Ground-state phase diagram of the hard-core lattice gas on the ABC-stacked triangular lattice

The infinite ABC-stacked triangular lattice consists of the integer points (x, y, z) with x − y ≡ z mod 3, with metric R² = x² + xy + y² + 4z². Each site has an occupation n = 0 or 1, and H = Σ V nᵢnⱼ − Σ μ nᵢ, counting each pair once, with couplings labelled by symmetry class. No two particles may form a pair of class 1 or 2.

class | R² | example | pairs per site
1 | 3 | (0,0,0) to (1,1,0) | 3
2 | 5 | (0,0,0) to (1,0,1) | 3
3 | 8 | (0,0,0) to (0,2,1) | 3
5 | 11 | (0,0,0) to (2,1,1) | 6

Bound the ground-state energy per site, E₀, for all real V₃, V₅ and μ.

With spatial averages θ = ⟨n⟩ and P = ⟨nᵢnⱼ⟩, the energy per site is E = −μθ + 3V₃P₃ + 6V₅P₅. An inequality that holds in every state of a small cluster can be averaged over all the cluster's symmetry images. That makes it a linear constraint on these moments in any configuration, periodic or not. Below, a, b, c, … are the values on a cluster's sites, in order, and brackets give the classes of their pairs.

On the right triangle a (0,0,0), b (2,1,1), c (0,2,1) [bc excluded; ac in class 3; ab in 5], the integer N = b+c−a has ⟨N⟩ = θ and ⟨N²⟩ = 3θ − 2P₃ − 2P₅, so N(N−1) ≥ 0 gives L₁ = θ − P₃ − P₅ ≥ 0.
On the tetrahedron a (2,−1,0), b (0,0,0), c (3,0,0), d (0,2,1) [ab, ac excluded; bd in 3; bc in a further class 4, with R² = 9; ad, cd in 5], N = a+b+c−d has ⟨N⟩ = 2θ and ⟨N²⟩ = 4θ − 2P₃ − 4P₅ + 2P₄, so N(N−1) ≥ 0 gives θ − P₃ − 2P₅ + P₄ ≥ 0. On the tetrahedron a (0,0,0), b (0,3,0), c (1,0,1), d (−1,1,1) [ac, ad, cd excluded; ab in 4; bc, bd in 5], N = a−b+c+d has ⟨N⟩ = 2θ and ⟨N²⟩ = 4θ − 4P₅ − 2P₄, so N(N−1) ≥ 0 gives θ − 2P₅ − P₄ ≥ 0. Adding these two cancels P₄ and leaves L₂ = 2θ − P₃ − 4P₅ ≥ 0.
On the octahedron a (0,0,0), b (1,1,0), c (−1,2,0), d (1,0,1), e (−1,1,1), f (0,2,1) [ab, ac, ad, ae, bc, bd, bf, ce, cf, de, df, ef excluded; af, be, cd in 3], N = a+b+c+d+e+f has ⟨N⟩ = 6θ and ⟨N²⟩ = 6θ + 6P₃, so (N−1)(N−2) ≥ 0 gives L₃ = 1 − 6θ + 3P₃ ≥ 0.
On a (0,0,0), b (1,1,0), c (−1,2,0), d (1,0,1), e (2,1,1), f (0,2,1) [ab, ac, ad, bc, bd, be, bf, cf, de, df, ef excluded; af, cd in 3; ae, ce in 5], N = a+b+c+d+e+f has ⟨N⟩ = 6θ and ⟨N²⟩ = 6θ + 4P₃ + 4P₅, so (N−1)(N−2) ≥ 0 gives L₄ = 1 − 6θ + 2P₃ + 2P₅ ≥ 0.

These, with the obvious P₃ ≥ 0 and P₅ ≥ 0, enclose a polytope with 5 vertices. As E is linear, its least value at a vertex bounds E₀ from below.

vertex | k with Lₖ = 0 | θ | P₃ | P₅ | E
I | 1, 2 | 0 | 0 | 0 | 0
II | 1, 4 | 1/4 | 1/4 | 0 | (3V₃ − μ)/4
III | 1, 2, 3, 4 | 1/4 | 1/6 | 1/12 | (2V₃ + 2V₅ − μ)/4
IV | 2, 3 | 1/6 | 0 | 1/12 | (3V₅ − μ)/6
V | 3, 4 | 1/6 | 0 | 0 | −μ/6

Periodic structures realize these:
I: the empty lattice.
II: particles only at (0,0,0), with periods (2,0,−1), (2,−2,1), (0,2,1) (4-site cell, space group R-3m).
III: particles only where y + 2z ≡ 0 mod 4 (4-site cell, space group C2/m).
IV: particles only where 7x + 2y − z ≡ 0 mod 18 (6-site cell, space group P-1).
V: particles only where 2x + z ≡ 0 mod 6 (6-site cell, space group C2/m).

As all 5 are realized, the bound is always exact. A realized vertex is a ground state wherever no adjacent vertex (in brackets) is lower:
I: 3V₃ ≥ μ (II), 2V₃ + 2V₅ ≥ μ (III), 3V₅ ≥ μ (IV), μ ≤ 0 (V).
II: μ ≥ 3V₃ (I), 2V₅ ≥ V₃ (III), μ ≥ 9V₃ (V).
III: μ ≥ 2V₃ + 2V₅ (I), V₃ ≥ 2V₅ (II), μ ≥ 6V₃ (IV), μ ≥ 6V₃ + 6V₅ (V).
IV: μ ≥ 3V₅ (I), 6V₃ ≥ μ (III), V₅ ≤ 0 (V).
V: μ ≥ 0 (I), 9V₃ ≥ μ (II), 6V₃ + 6V₅ ≥ μ (III), V₅ ≥ 0 (IV).

The last table starts from the box in which each moment has its own range, and admits the Lₖ by cluster size. It counts the region's vertices and those that a structure realizes. The searches whose results were kept took 0.1 s, with candidate clusters and inequalities already listed.

inequalities | vertices | realized | relative volume
none | 8 | 1 | 1040
up to 3 sites | 4 | 1 | 173
up to 4 sites | 5 | 1 | 115
up to 6 sites | 5 | 5 | 1.00